Bose–Hubbard model on the checkerboard lattice at fixed chemical potential: moment bootstrap

Each site of the infinite checkerboard lattice (a square lattice with both diagonals in every second square) holds any number of bosons, n = b†b. A site has 4 square bonds and 2 diagonal bonds.
H = −Σ_square (b_i†b_j + h.c.) − 2 Σ_diagonal (b_i†b_j + h.c.) + 20 Σ n_i(n_i − 1) − 15 Σ n_i.
Bound e, the lowest energy per site over all particle numbers.

Bounds and proved ranges are rounded outwards (lower ends down, upper ends up). Gaps come from the rounded bounds.

For a first lower bound, dropping (b_i − b_j)†(b_i − b_j) ≥ 0 from every bond leaves 20n(n − 1) − 23n on each site. For n = 0, 1, 2, … this convex function starts 0, −23, −6, 51, so e ≥ −23.

Trial states give the upper bounds −15.138 from a mean-field product with ⟨n⟩ = 0.99 and |⟨b⟩| = 0.47; −15.378 from a product of clusters of 4 sites. A pair gas starts from n = 1 everywhere, with energy −15. Exciting a bond to the normalized first-order correction to its two sites costs Δ = 40, with matrix element τ = 2 and 4 on square and diagonal bonds. Let ψ be the square root of a distribution that excites disjoint bonds with weight y² each, y = 0.047 and 0.096. As ψ ≥ 0 and no off-diagonal element of H is positive, other hops can be dropped, and a bond that is excited with probability w adds at most w(Δ − 2τ/y). The monomer–dimer recursion gives w ≥ 0.002099 and 0.008820. With 2 and 1 bonds per site that adds at most −0.571, so e ≤ −15.571.

The bootstrap works with the moments of a large periodic lattice's ground state, which stays a ground state when averaged over the space group, complex conjugation and the global phase. Let 1 be a neighbour of site 0 across a square bond and 2 be a neighbour across a diagonal bond, and average over the choices. Then
e = −15⟨n⟩ + 20⟨b†²b²⟩ − 4⟨b₀†b₁⟩ − 4⟨b₀†b₂⟩.
Minimizing this under constraints that the ground state obeys gives a lower bound. For any operators O, the matrix ⟨O†O′⟩ is positive (positivity), and ⟨[H, O]⟩ = 0 (stationarity). As no O can lower the energy, the matrix G(O, O′) = ½⟨O†[H, O′] + O′†[H, O]⟩ is positive too (stability). For example,
G(b, b) = 15⟨n⟩ − 40⟨b†²b²⟩ + 4⟨b₀†b₁⟩ + 4⟨b₀†b₂⟩
G(b†, b†) = −15 + 65⟨n⟩ + 40⟨b†²b²⟩ − 4⟨b₀†b₁⟩ − 4⟨b₀†b₂⟩
G(n, n) = 4⟨b₀†b₁⟩ + 4⟨b₀†b₂⟩
G(b², b²) = −10⟨b†²b²⟩ − 80⟨b†³b³⟩ + 8⟨b₀†²b₀b₁⟩ + 8⟨b₀†²b₀b₂⟩
G(b†b², b†b²) = −25⟨b†²b²⟩ − 105⟨b†³b³⟩ − 40⟨b†⁴b⁴⟩ + 8⟨b₀†²b₀b₁⟩ + 8⟨b₀†²b₀b₂⟩ + 4⟨b₀†³b₀²b₁⟩ + 4⟨b₀†³b₀²b₂⟩
G(b†², b†²) = 20 + 520⟨n⟩ + 490⟨b†²b²⟩ + 80⟨b†³b³⟩ − 16⟨b₀†b₁⟩ − 16⟨b₀†b₂⟩ − 8⟨b₀†²b₀b₁⟩ − 8⟨b₀†²b₀b₂⟩
G(b, b†b²) = −25⟨b†²b²⟩ − 40⟨b†³b³⟩ + 4⟨b₀†²b₀b₁⟩ + 4⟨b₀†²b₀b₂⟩

The first rung is positivity for the operators 1, b₀², b₀³, and b, b† and n on site 0 and its 6 neighbours. Later rungs add stationarity and stability, which grow with the moments in use, and these groups of operators with their adjoints (not counting any that the first rung has):
hops (12 operators): b_i†b_j, n_j on bonds at site 0
far (32 operators): b within two steps
cubics (62 operators): b_i, n_i b_i, n_i b_j, b_i†b_j² on the hops' bonds
pairs (25 operators): b_i², b_i b_j there
quartics (37 operators): b_i†²b_i², b_i†²b_i b_j, n_i n_j there
integers: ⟨O†(n₀ − m)(n₀ − m − 1)O′⟩ is positive, for m = 0…3 and O of degree 2 or less
Each dual certificate is checked in interval arithmetic. Its residual is controlled by a priori bounds ⟨b†ᵏbᵏ⟩ ≤ 1.6, 0.91, 0.30, 0.16, … for k = 1, 2, …, which follow from G(bᵏ, bᵏ) ≥ 0.

Each row keeps the earlier constraints. Where there was a choice, the first column shows the gap that each candidate would leave, and the best was taken. Gaps to −15.571 are relative to the size of the best trial state's retained hopping energy, which is 1.09.
gap if added | added | moments | largest matrix | e ≥ | gap | seconds (other candidates excluded)
– | first rung | 15 | 8 | −23.113 | 692% | 0.03
– | stationarity and stability | 28 | 8 | −23.113 | 692% | 0.04
hops 104%, far 692%, cubics 96%, pairs 692%, quartics 518%, integers 681% | cubics | 142 | 38 | −16.622 | 96% | 0.2
hops 69%, far 86%, pairs 91%, quartics 69%, integers 66% | integers | 252 | 38 | −16.288 | 66% | 0.3
hops 58%, far 46%, pairs 66%, quartics 63% | far | 364 | 54 | −16.073 | 46% | 0.8
hops 41%, pairs 44%, quartics 44% | hops | 429 | 54 | −16.017 | 41% | 2
pairs 41%*, quartics 34% | quartics | 1562 | 57 | −15.937 | 34% | 13
– | pairs | 1562 | 57 | −15.936 | 33% | 16
The last rung has 159 stationarity equations. Its gap is 89% without stability, 56% without cubics, 50% without far, 41% without hops, 41%* without quartics, 35% without integers, 34% without stationarity and 34% without pairs. An asterisk means that the solver stalled short of the optimum, and the entry is the best that was certified with those constraints or some of them.

Some optimal moments of the first and last rungs follow. They are uncertified, and quantities at an optimum use their unrounded values. Extremizing a moment on the last rung, with the energy held below the best trial state's, proves a range for it. A dash marks a first-rung moment that isn't in e, or a range that wasn't calculated.
moment | first rung | last rung | proved range
⟨n⟩ | 1.075 | 0.997 | 0.944 to 1.040
⟨b†²b²⟩ | 0.08 | 0.08 | 0.02 to 0.14
⟨b₀†b₁⟩ | 1.07 | 0.29 | 0.08 to 0.41
⟨b₀†b₂⟩ | 1.075 | 0.354 | –
⟨n₀n₁⟩ | – | 0.985 | –
⟨b†³b³⟩ | – | 0.002 | –
At the last optimum, G(b, b†b²)² ≤ G(b, b) G(b†b², b†b²) reads 0.672² ≤ 14.3 × 0.698. The bounds leave open whether the density is exactly 1. In all, −15.936 ≤ e ≤ −15.571. Fitted to the last rung's moments, the operator A ≈ b₀ + 7.67n₀b₀ − 0.51 Σ_square b_j − 0.83 Σ_diagonal b_j + 0.14n₀ Σ_square b_j + 0.031n₀ Σ_diagonal b_j − 0.34 Σ_square n_j b_j − 0.77 Σ_diagonal n_j b_j has ⟨A†A⟩ = 0.017 before rounding, against 1.0 for its first term alone, so its square is a nearly tight constraint.

With stationarity, stability, cubics, integers and far added, at other chemical potentials:
coefficient of Σ n | e ≥ | trial state's e | ⟨n⟩
5 | −0.58 | −0.40 | 0.16 to 0.40
−5 | −6.57 | −6.05 | 0.68 to 0.99
−25 | −26.72 | −25.75 | 0.99 to 1.29
−35 | −39.96 | −38.41 | 1.20 to 1.70